Bose–Hubbard model on the triangular lattice at filling 1

Each site of the infinite triangular lattice holds any number of bosons, n = b†b. A site has 6 neighbours.
H = −Σ_⟨ij⟩ K_ij + Σ u_i, with K_ij = b_i†b_j + h.c. and u = 20n(n − 1).
Bound e, the lowest energy per site at mean density ⟨n⟩ = 1.

Bounds and percentage ranges are rounded outwards (lower ends down, upper ends up). Gaps and other percentages come from the printed numbers.

Anderson's bound writes H as a sum of overlapping cluster Hamiltonians h, each at least its lowest level. A chemical potential handles the density: replacing u by v = u − 3n shifts e by −3. Each h conserves N = Σ n, so small N can be diagonalized (levels at or near the minimum are rounded down, to certified floors). For the tail of large N, h is bounded by a sum of one-site floors, since ±K_ij ≤ n_i + n_j.
A bond has h = −K₁₂ + (1/6)(v₁ + v₂). On |1, 1⟩, |2, 0⟩ (symmetrized) it is [−1, −2; −2, 17/3]. For N = 0…2 the lowest levels are 0, −1.5, −1.554. For whole n the floor is (10/3)n² − (29/6)n ≥ 5n − 6.5 on each end, so h ≥ 5N − 13, which is at least 2 from N = 3 on. So e ≥ 3 + 3 × (−1.554) ≥ −1.662.

For the star of bonds around a site, let h be 0.76u − 13.35n at the centre, plus the mean of 0.24u − 1.16n − 3K over its 6 neighbours. For N = 0…10 the lowest levels are 0, −13.463, −13.931, −14.321, −14.632, −14.855, −14.981, −14.9832, −14.085, −13.012, −11.784, and none is below −10.404 from there to N = 13. For whole n the floor is 15.2n² − 31.55n ≥ 2n − 18.35 on the centre and 0.8n² − (112/75)n ≥ 2n − 284/75 on each of 6 tips, so h ≥ 2N − 41.07, which is at least −13.07 from N = 14 on. The stars add up to H with u replaced by u − 14.51n, so e ≥ 14.51 − 14.9832 ≥ −0.474.

Trial states bound e from above. The best Gutzwiller product of one-site states that was found has n = 1. On-site energy 0 and hopping 0 give e ≤ 0.000. Products of clusters of 2 sites, holding 1/6 of the bonds, give −0.049. Those of 3 sites, holding 1/3 of the bonds, give −0.107. Those of 4 sites, holding 5/12 of the bonds, give −0.136. A pair gas starts from n = 1 everywhere, with energy 0. Exciting a bond to (|2, 0⟩ + |0, 2⟩)/√2 costs Δ = 40, with matrix element τ = 2. Let ψ be the square root of a distribution that excites disjoint bonds with weight y² each, y = 0.049. As ψ ≥ 0 and no off-diagonal element of H is positive, other hops can be dropped, and a bond that is excited with probability w adds at most w(Δ − 2τ/y). The monomer–dimer recursion gives w ≥ 0.002339. With 3 bonds per site that adds at most −0.292, so e ≤ −0.292.

In the table, a cluster's bonds first have equal weights within a class, each with its share of its ends. Then each u, n and bond gets its own weight. The chemical potential is optimized for every entry. Sectors up to the listed N are certified one by one, on symmetric states, which hold the lowest level by Perron–Frobenius. A double star is a bond and every bond that touches it. A star's rim is the bonds among its tips. An asterisk means that the tail's floor is reached, so a higher N could do better. Gaps from the reweighted bounds to −0.292 are relative to T = 0.573, the size of the retained hopping energy in the pair gas.
clusters | sites | N ≤ | states in the largest sector | e ≥ (equal) | e ≥ (reweighted) | gap | seconds
bonds | 2 | 24 | 13 | −1.662 | −1.662 | 239% | 0.07
triangles | 3 | 6 | 7 | −1.067 | −1.067 | 135% | 0.03
two triangles on one bond | 4 | 8 | 55 | −0.851 | −0.802 | 89% | 0.1
stars | 7 | 13 | 298 | −0.575 | −0.474 | 32% | 0.4
stars with their rims | 7 | 13 | 2481 | −0.612 | −0.474 | 32% | 0.8
double stars | 10 | 17 | 74047 | −0.531 | −0.437* | 25% | 38

For the double stars, leaving the weights of n, of u or of the bonds unoptimized gives −0.502, −0.527 or −0.453. With all weights free, also making equivalent sites agree on every P(n) up to n = 4 adds nothing visible. Thus −0.437 ≤ e ≤ −0.292, and the Gutzwiller bound is too high by 50% to 77% of T.

With the hopping scaled by s, using reweighted stars:
s | e ≥ | Gutzwiller e ≤ | its largest |⟨b⟩|
1/4 | −0.021 | 0.000 | 0
1/2 | −0.093 | 0.000 | 0
3/4 | −0.235 | 0.000 | 0
5/4 | −0.843 | −0.044 | 0.37
3/2 | −1.369 | −0.424 | 0.59
2 | −2.897 | −1.868 | 0.76
As e is concave in s, the true hopping energy at s = 1 is at least (−1.369 + 0.292)/0.5 = −2.154 and at most (−0.292 + 0.093)/0.5 = −0.398.